Density-matrix bounds for diaminoacetylene (H₂NCCNH₂) as it twists about N1–N2, (8e, 8o)

The model geometry is C2, with these bond lengths in Å: C1–N1, C2–N2 1.35; C1–C2 1.21; N1–H1, N2–H4 1.05; N1–H2, N2–H3 0.87. Angles: N1–C1–C2 180°, C1–C2–N2 180°, H1–N1–C1 113°, H2–N1–C1 121°. Dihedrals: H1–N1–N2–H3 −90°, H2–N1–N2–H3 116°, H4–N2–N1–H1 64°. From there the two halves turn rigidly about N1–N2, until the dihedral H3–N2–N1–H1 is θ = 0°, 30°, 60°, 90°, 120°, 150° and 180°. At each point H is the Coulomb Hamiltonian of 8 electrons in the 8 natural orbitals of a ¹A CASSCF/6-31G solution, with 11 inner orbitals (6 a, 5 b) kept full. This finite model is defined by its integrals in double precision, and its lower bounds say nothing about the continuum.

Orbitals at 90° (C2 labels; main atomic weights):
1 (b): σ(C–N); N 2p 46%, C 2p 27%
2 (a): σ(C–N); N 2p 50%, C 2s 24%
3 (b), 4 (a): π(C1–C2); C 2p 98%
5 (b): π*(C1–C2); C 2p 91%
6 (a): π*(C1–C2); C 2p 92%
7 (b): σ*(C–N); C 2s 35%, N 2p 31%, C 2p 18%
8 (a): σ*(C–N); N 2p 28%, C 2p 28%, C 2s 28%

E(θ) is H's lowest singlet eigenvalue, in millihartree (mEh) from −186.757 hartree. The correlation energy will mean its depth below the restricted Hartree–Fock solution of H that is reached from Φ, the closed-shell determinant of these orbitals with most weight in that state. How do the lower bounds hold up along this path, and do MP2 or coupled cluster fall below them?

Energy bounds are rounded outwards (lower ones down, upper ones up), and MP2, CCSD and CCSD(T) energies towards E. The bounds' gaps, and the percentages that follow, come from the printed numbers.

⟨H⟩ is linear in the one- and two-electron density matrices (the moments), so its minimum under conditions that every state obeys is a lower bound, here certified in interval arithmetic. The minimizing moments are called the optimum. With annihilators a, occupations n = a†a and their total N, ⟨B†B⟩ ≥ 0 for any linear combination B of monomials aa (D), a†a† (Q) or a†a (G). For aaa (T1) or a†aa (T2), the three-electron terms cancel in ⟨B†B + BB†⟩ ≥ 0. The moments are spin-invariant, and obey the sum rules ⟨X(N − 8)⟩ = ⟨XS_z⟩ = 0 for X = 1 or a†a.

Full CI gives the trial state Ψ (¹A), which is numerically exact, so the gaps below are the lower bounds' own slack.
θ | natural occupations | weight of Φ | correlation energy | E ≤
0° | 1.98 1.98 1.94 1.94 0.06 0.06 0.02 0.01 | 0.93 | 108 | −96.074
30° | 1.98 1.98 1.94 1.94 0.06 0.06 0.02 0.01 | 0.93 | 107 | −98.073
60° | 1.98 1.98 1.94 1.94 0.06 0.06 0.02 0.01 | 0.93 | 105 | −102.298
90° | 1.98 1.98 1.94 1.94 0.06 0.06 0.02 0.01 | 0.93 | 104 | −104.555
120° | 1.98 1.98 1.94 1.94 0.06 0.06 0.02 0.01 | 0.93 | 105 | −102.793
150° | 1.98 1.98 1.94 1.94 0.06 0.06 0.02 0.01 | 0.93 | 107 | −98.677
180° | 1.98 1.98 1.94 1.94 0.06 0.06 0.02 0.01 | 0.93 | 108 | −96.306

Lower bounds, with each gap as a share of the correlation energy:
θ | DQ | DQG | DQG+T1 | DQG+T1+T2
0° | −891 (736%) | −107.54 (11%) | −99.77 (3.4%) | −96.784 (0.66%)
30° | −889 (739%) | −109.50 (11%) | −101.72 (3.4%) | −98.765 (0.65%)
60° | −883 (744%) | −113.63 (11%) | −105.87 (3.4%) | −102.955 (0.63%)
90° | −881 (747%) | −115.84 (11%) | −108.09 (3.4%) | −105.195 (0.62%)
120° | −883 (743%) | −114.11 (11%) | −106.36 (3.4%) | −103.447 (0.62%)
150° | −889 (739%) | −110.09 (11%) | −102.32 (3.4%) | −99.366 (0.64%)
180° | −892 (737%) | −107.77 (11%) | −100.00 (3.4%) | −97.016 (0.66%)
mean seconds | 0.3 | 0.5 | 1.1 | 7.8

Next is the DQG optimum, uncertified. An eigenvalue is the least value of a condition's mean square over B with coefficients of norm 1 (– if above −10⁻⁵).
θ | DQG gap | largest difference from Ψ's occupations | T1 eigenvalue | T2 eigenvalue | gap closed by T1
0° | 11.466 | 0.0088 | −0.0052 | −0.0085 | 68%
30° | 11.427 | 0.0085 | −0.0052 | −0.0082 | 68%
60° | 11.332 | 0.0081 | −0.0051 | −0.0078 | 68%
90° | 11.285 | 0.0081 | −0.0050 | −0.0076 | 69%
120° | 11.317 | 0.0081 | −0.0051 | −0.0078 | 68%
150° | 11.413 | 0.0085 | −0.0052 | −0.0083 | 68%
180° | 11.464 | 0.0088 | −0.0052 | −0.0085 | 68%

At 0°, where the DQG gap is largest in mEh, Ψ has the leading weights |22220000⟩ 0.927, |22111100⟩ 0.020, |22202000⟩ 0.017 (digits are occupations of that point's natural orbitals, in order). The DQG optimum violates T2, for example on orbitals 3, 4 [π(C1–C2)] and 5, 6 [π*(C1–C2)]. Take B₁ = a†₃↓a₆↑a₄↑ and B₂ = a†₆↓a₆↑a₅↑ (braces are anticommutators).
rounded mean of | Ψ | DQG
{B₁†, B₁} = (1−n₃↓)n₄↑n₆↑ + n₃↓(1−n₄↑)(1−n₆↑) = n₃↓ − n₃↓n₄↑ − n₃↓n₆↑ + n₄↑n₆↑ | 0.0350 | 0.0401
{B₂†, B₂} = n₅↑n₆↑(1−n₆↓) + (1−n₅↑)(1−n₆↑)n₆↓ | 0.0069 | 0.0031
{B₁†, B₂} = [n₆↑ + (1−n₆↑)]a†₄↑a†₆↓a₅↑a₃↓ = a†₄↑a†₆↓a₅↑a₃↓ | 0.0133 | 0.0161
In the last column the cross term's size exceeds the Cauchy–Schwarz limit √(0.0401×0.0031) = 0.0111. For B = B₁ − 2B₂, ⟨B†B + BB†⟩ = 0.0401 + 4×0.0031 − 4×0.0161 = −0.0119, against 0.0094 in Ψ. Alone, this 2×2 block gives E ≥ −107.42, closing 1.0% of the gap.

That optimum also violates T1, for example on orbitals 3, 4 [π(C1–C2)] and 6 [π*(C1–C2)]. Take B₁ = a₆↓a₄↑a₃↑ and B₂ = a₆↑a₄↓a₃↑.
rounded mean of | Ψ | DQG
{B₁†, B₁} = n₃↑n₄↑n₆↓ + (1−n₃↑)(1−n₄↑)(1−n₆↓) = 1 − n₃↑ − n₄↑ − n₆↓ + n₃↑n₄↑ + n₃↑n₆↓ + n₄↑n₆↓ | 0.0064 | 0.0046
{B₂†, B₂} = n₃↑n₄↓n₆↑ + (1−n₃↑)(1−n₄↓)(1−n₆↑) | 0.0026 | 0.0011
{B₁†, B₂} = [n₃↑ + (1−n₃↑)]a†₄↑a†₆↓a₆↑a₄↓ = a†₄↑a†₆↓a₆↑a₄↓ | 0.0031 | 0.0049
In the last column the cross term's size exceeds the Cauchy–Schwarz limit √(0.0046×0.0011) = 0.0022. For B = B₁ − B₂, ⟨B†B + BB†⟩ = 0.0046 + 0.0011 − 2×0.0049 = −0.0041, against 0.0028 in Ψ. Alone, this 2×2 block gives E ≥ −107.46, closing 0.7% of the gap.

At 90°, Ψ has the leading weights |22220000⟩ 0.930, |22111100⟩ 0.019, |22202000⟩ 0.015. The DQG optimum violates T2, for example on orbitals 3, 4 [π(C1–C2)] and 5, 6 [π*(C1–C2)]. Take B₁ = a†₄↓a₅↑a₃↑ and B₂ = a†₅↓a₆↑a₅↑.
rounded mean of | Ψ | DQG
{B₁†, B₁} = n₃↑(1−n₄↓)n₅↑ + (1−n₃↑)n₄↓(1−n₅↑) = n₄↓ − n₃↑n₄↓ + n₃↑n₅↑ − n₄↓n₅↑ | 0.0326 | 0.0374
{B₂†, B₂} = n₅↑(1−n₅↓)n₆↑ + (1−n₅↑)n₅↓(1−n₆↑) | 0.0071 | 0.0042
{B₁†, B₂} = −[n₅↑ + (1−n₅↑)]a†₃↑a†₅↓a₆↑a₄↓ = −a†₃↑a†₅↓a₆↑a₄↓ | 0.0129 | 0.0156
In the last column the cross term's size exceeds the Cauchy–Schwarz limit √(0.0374×0.0042) = 0.0125. For B = B₁ − 2B₂, ⟨B†B + BB†⟩ = 0.0374 + 4×0.0042 − 4×0.0156 = −0.0082, against 0.0094 in Ψ. Alone, this 2×2 block gives E ≥ −115.79, closing 0.4% of the gap.

That optimum also violates T1, for example on orbitals 3 [π(C1–C2)] and 6 [π*(C1–C2)]. For B = a₆↑a₃↓a₃↑, {B†, B} = n₃↑n₃↓n₆↑ + (1−n₃↑)(1−n₃↓)(1−n₆↑) = 1 − n₃↑ − n₃↓ − n₆↑ + n₃↑n₃↓ + n₃↑n₆↑ + n₃↓n₆↑ has the mean 0.0008 in Ψ, but −0.0018 in that optimum. Alone, this inequality gives E ≥ −115.80, closing 0.4% of the gap.

At 180°, Ψ has the leading weights |22220000⟩ 0.927, |22111100⟩ 0.020, |22202000⟩ 0.017. The DQG optimum violates T2, for example on orbitals 3, 4 [π(C1–C2)] and 5, 6 [π*(C1–C2)]. Take B₁ = a†₃↓a₆↑a₄↑ and B₂ = a†₆↓a₆↑a₅↑.
rounded mean of | Ψ | DQG
{B₁†, B₁} = (1−n₃↓)n₄↑n₆↑ + n₃↓(1−n₄↑)(1−n₆↑) = n₃↓ − n₃↓n₄↑ − n₃↓n₆↑ + n₄↑n₆↑ | 0.0350 | 0.0401
{B₂†, B₂} = n₅↑n₆↑(1−n₆↓) + (1−n₅↑)(1−n₆↑)n₆↓ | 0.0070 | 0.0030
{B₁†, B₂} = [n₆↑ + (1−n₆↑)]a†₄↑a†₆↓a₅↑a₃↓ = a†₄↑a†₆↓a₅↑a₃↓ | −0.0133 | −0.0161
In the last column the cross term's size exceeds the Cauchy–Schwarz limit √(0.0401×0.0030) = 0.0110. For B = B₁ + 2B₂, ⟨B†B + BB†⟩ = 0.0401 + 4×0.0030 − 4×0.0161 = −0.0123, against 0.0098 in Ψ. Alone, this 2×2 block, the better of two tried, gives E ≥ −107.65, closing 1.0% of the gap.

MP2, CCSD (iterated from the CISD amplitudes) and CCSD(T) are floating-point values for the same H, on the restricted Hartree–Fock solution that Φ relaxes to.
θ | HOMO–LUMO gap (hartree) | MP2 | CCSD | CCSD(T)
0° | 0.71 | −74.4 | −95.24 | −95.37
30° | 0.72 | −76.2 | −97.21 | −97.39
60° | 0.75 | −80.1 | −101.39 | −101.64
90° | 0.78 | −82.3 | −103.63 | −103.91
120° | 0.75 | −80.6 | −101.88 | −102.14
150° | 0.73 | −76.8 | −97.81 | −97.99
180° | 0.71 | −74.6 | −95.47 | −95.60
All the values shown lie above the upper bounds, and so above E.

One point's lower bound and another's upper bound enclose E(0°) − E(90°), which the trial energies put at 8.481.
conditions | at least | at most | width over that
DQG | −107.54 − (−104.555) = −2.985 | −96.074 − (−115.84) = 19.766 | 268%
DQG+T1 | −99.77 − (−104.555) = 4.785 | −96.074 − (−108.09) = 12.016 | 85%
DQG+T1+T2 | −96.784 − (−104.555) = 7.771 | −96.074 − (−105.195) = 9.121 | 16%
DQG+T1+T2 proves that 90° is the lowest of these points in this orbital space, whereas DQG+T1 cannot rule out 60° or 120°.